Intermediate Hamiltonians for a cored Dehnen halo

In the continuum in three dimensions, H = −½∇² + V(r) (ħ = 1, unit mass), with V(r) = −0.5(1 + 2r)/(1 + r)². Bound the lowest level E with ℓ = 2 and with ℓ = 3, by splitting off a solvable Coulomb Hamiltonian H₀ and projecting the rest on N functions. Errors, in brackets, are relative to the binding energy.

Bounds are rounded outwards (lower ones down, upper ones up), and the Sturmians' κ and Z in the safe direction. Errors come from the printed numbers.

Write H = H₀ + W with W > 0. By Cauchy–Schwarz, W ≥ Σ|i⟩(B⁻¹)ᵢⱼ⟨j| for any N functions, where Bᵢⱼ = ⟨i|1/W|j⟩. Bazley takes H₀'s lowest eigenstates, so the levels are bounded below by those of an N×N matrix, but capped at the first level of H₀ that is left out. Ritz's upper bound uses ⟨i|W|j⟩ in place of B⁻¹. Integrals and eigenvalues are enclosed in interval arithmetic, and errors are measured from the middle of a validated node count's interval. The tables give that matrix's lowest eigenvalue, the cap, and the resulting bounds.

For ℓ = 2, −0.041412231 < E < −0.041412230, and the next level is between −0.02497 and −0.02496. The base potential −1/r leaves W = 0.5(2 + 3r)/(r(1 + r)²). H₀'s levels begin −1/18, −1/32 and −0.02, and its first two reduced radial functions are r³e^(−r/3) and (1 − r/12)r³e^(−r/4). In the first, ⟨1/W⟩ ≈ 93.4024, whose inverse 0.0107064 replaces ⟨W⟩ ≈ 0.0183011. For N = 2, with normalized functions, B ≈ [[93.4024, −64.8757], [−64.8757, 354.738]] and B⁻¹ ≈ [[0.0122643, 0.00224293], [0.00224293, 0.00322918]].
N | matrix's lowest | cap | lower | Ritz | lower, next level
1 | −0.04485 | −1/32 | −0.0449 (8.4%) | −0.0372 (10%) | −0.0313 (25%)
2 | −0.04361 | −0.02 | −0.0437 (5.5%) | −0.04051 (2.2%) | −0.0277 (11%)
3 | −0.04323 | −1/72 | −0.0433 (4.6%) | −0.04080 (1.5%) | −0.0270 (8.2%)
4 | −0.04305 | −1/98 | −0.0431 (4.1%) | −0.04091 (1.2%) | −0.0268 (7.4%)
6 | −0.04289 | −1/162 | −0.0429 (3.6%) | −0.04099 (1.0%) | −0.0265 (6.1%)

The deeper base −2.5/r, tuned for N = 6, has the levels −25/72, −25/128 and −1/8. In its lowest state, ⟨1/W⟩ ≈ 2.38700, whose inverse 0.418936 replaces ⟨W⟩ ≈ 0.507938. For N = 2, with normalized functions, B ≈ [[2.38700, −0.860578], [−0.860578, 5.09815]] and B⁻¹ ≈ [[0.446084, 0.0752998], [0.0752998, 0.208860]].
N | matrix's lowest | cap | lower | Ritz | lower, next level
1 | 0.0717 | −25/128 | −0.196 (373%) | 0.161 (489%) | −0.196 (685%)
2 | −0.03034 | −1/8 | −0.1250 (202%) | −0.0241 (42%) | −0.125 (401%)
3 | −0.040842 | −25/288 | −0.0869 (110%) | −0.0403 (2.7%) | −0.0869 (248%)
4 | −0.04140997 | −25/392 | −0.0638 (54%) | −0.0414025 (0.023%) | −0.0638 (156%)
6 | −0.041413163 | −25/648 | −0.04141317 (0.0023%) | −0.0414111 (0.0027%) | −0.0386 (55%)
The cap sets the lower bound on E at N = 1, 2, 3 and 4.

Bound Coulomb states are not complete, but the Sturmians Sₙ, which are r³ e^(−κr) times Laguerre polynomials orthonormal in the weight 1/r, are. With a base −Z/r, they make H₀ + ½κ² diagonal, with entries κ(n + 3) − Z for n = 0, 1, …. Projecting W on Sₙ/r then proves E ≥ −½κ² if that diagonal plus B⁻¹ is positive, and no omitted entry is negative. Any Z ≥ 1 keeps W positive, and Z is taken about as large as the omitted entries allow. The Ritz column uses its own κ, at which −½κ² is its result. For N = 1, κ = 0.287886 and Z = 1.15 give the entries −0.286342 and 0.001544, and B⁻¹ ≈ 0.28634233 lifts the first to 3.3×10⁻⁷. For N = 2, κ = 0.2877991 and Z = 1.43 give the entries −0.5666027, −0.2788036 and 0.0089955. Then B ≈ [[1.752727833, −0.1476939772], [−0.1476939772, 1.795390223]], and the sum [[0.007919064, 0.04726182], [0.04726182, 0.2820663]] has determinant 2.1×10⁻⁸.
N | κ | Z | lower | Sturmian Ritz | time
1 | 0.287886 | 1.15 | −0.041440 (0.067%) | −0.04064 (1.9%) | 80 ms
2 | 0.2877991 | 1.43 | −0.0414142 (0.0048%) | −0.041388 (0.059%) | 0.2 s
3 | 0.28779324 | 1.72 | −0.04141248 (0.00060%) | −0.0414093 (0.0071%) | 0.3 s
From below, three Sturmians beat the best result with six bound states.

For ℓ = 3, −0.0261437245 < E < −0.0261437244, and the next level is between −0.017317 and −0.017316. With the base −1/r, H₀'s levels begin −1/32, −0.02 and −1/72, and its first two reduced radial functions are r⁴e^(−r/4) and (1 − r/20)r⁴e^(−r/5). In the first, ⟨1/W⟩ ≈ 256.07113, whose inverse 0.00390516 replaces ⟨W⟩ ≈ 0.00603360. For N = 2, with normalized functions, B ≈ [[256.0711, −162.2427], [−162.2427, 778.0722]] and B⁻¹ ≈ [[0.00449963, 0.000938258], [0.000938258, 0.00148087]].
N | matrix's lowest | cap | lower | Ritz | lower, next level
1 | −0.02734 | −0.02 | −0.0274 (4.8%) | −0.02521 (3.6%) | −0.0200 (15%)
2 | −0.026856 | −1/72 | −0.02686 (2.7%) | −0.02591 (0.89%) | −0.0185 (6.8%)
3 | −0.026698 | −1/98 | −0.02670 (2.1%) | −0.02600 (0.55%) | −0.01809 (4.5%)
4 | −0.026624 | −1/128 | −0.02663 (1.9%) | −0.02603 (0.43%) | −0.01796 (3.7%)
6 | −0.026555 | −0.005 | −0.02656 (1.6%) | −0.026058 (0.33%) | −0.01785 (3.1%)

The deeper base −2.2/r, tuned for N = 6, has the levels −0.15125, −0.0968 and −121/1800. In its lowest state, ⟨1/W⟩ ≈ 6.04393, whose inverse 0.165455 replaces ⟨W⟩ ≈ 0.191149. For N = 2, with normalized functions, B ≈ [[6.043933, −1.964445], [−1.964445, 11.07369]] and B⁻¹ ≈ [[0.175579, 0.0311473], [0.0311473, 0.0958296]].
N | matrix's lowest | cap | lower | Ritz | lower, next level
1 | 0.01421 | −0.0968 | −0.0968 (270%) | 0.0399 (253%) | −0.0968 (459%)
2 | −0.02194 | −121/1800 | −0.0673 (157%) | −0.0196 (25%) | −0.0673 (289%)
3 | −0.025943 | −121/2450 | −0.0494 (89%) | −0.02577 (1.4%) | −0.0494 (185%)
4 | −0.026142972 | −121/3200 | −0.0379 (45%) | −0.0261411 (0.010%) | −0.0379 (119%)
6 | −0.0261438231 | −0.0242 | −0.026143824 (0.00038%) | −0.02614360 (0.00048%) | −0.0242 (40%)
The cap sets the lower bound on E at N = 1, 2, 3 and 4.

With Sturmians, the entries are κ(n + 4) − Z. For N = 1, κ = 0.22871 and Z = 1.14 give the entries −0.22516 and 0.00355, and B⁻¹ ≈ 0.22516014 lifts the first to 1.4×10⁻⁷. For N = 2, κ = 0.2286669 and Z = 1.37 give the entries −0.4553324, −0.2266655 and 0.0020014. Then B ≈ [[2.18824306, −0.132247928], [−0.132247928, 2.21307922]], and the sum [[0.003311609, 0.02740739], [0.02740739, 0.2268314]] has determinant 1.2×10⁻⁸.
N | κ | Z | lower | Sturmian Ritz | time
1 | 0.22871 | 1.14 | −0.026155 (0.043%) | −0.02594 (0.78%) | 70 ms
2 | 0.2286669 | 1.37 | −0.02614428 (0.0021%) | −0.0261360 (0.030%) | 0.2 s
3 | 0.22866481 | 1.6 | −0.026143798 (0.00028%) | −0.02614278 (0.0036%) | 0.4 s
From below, three Sturmians beat the best result with six bound states.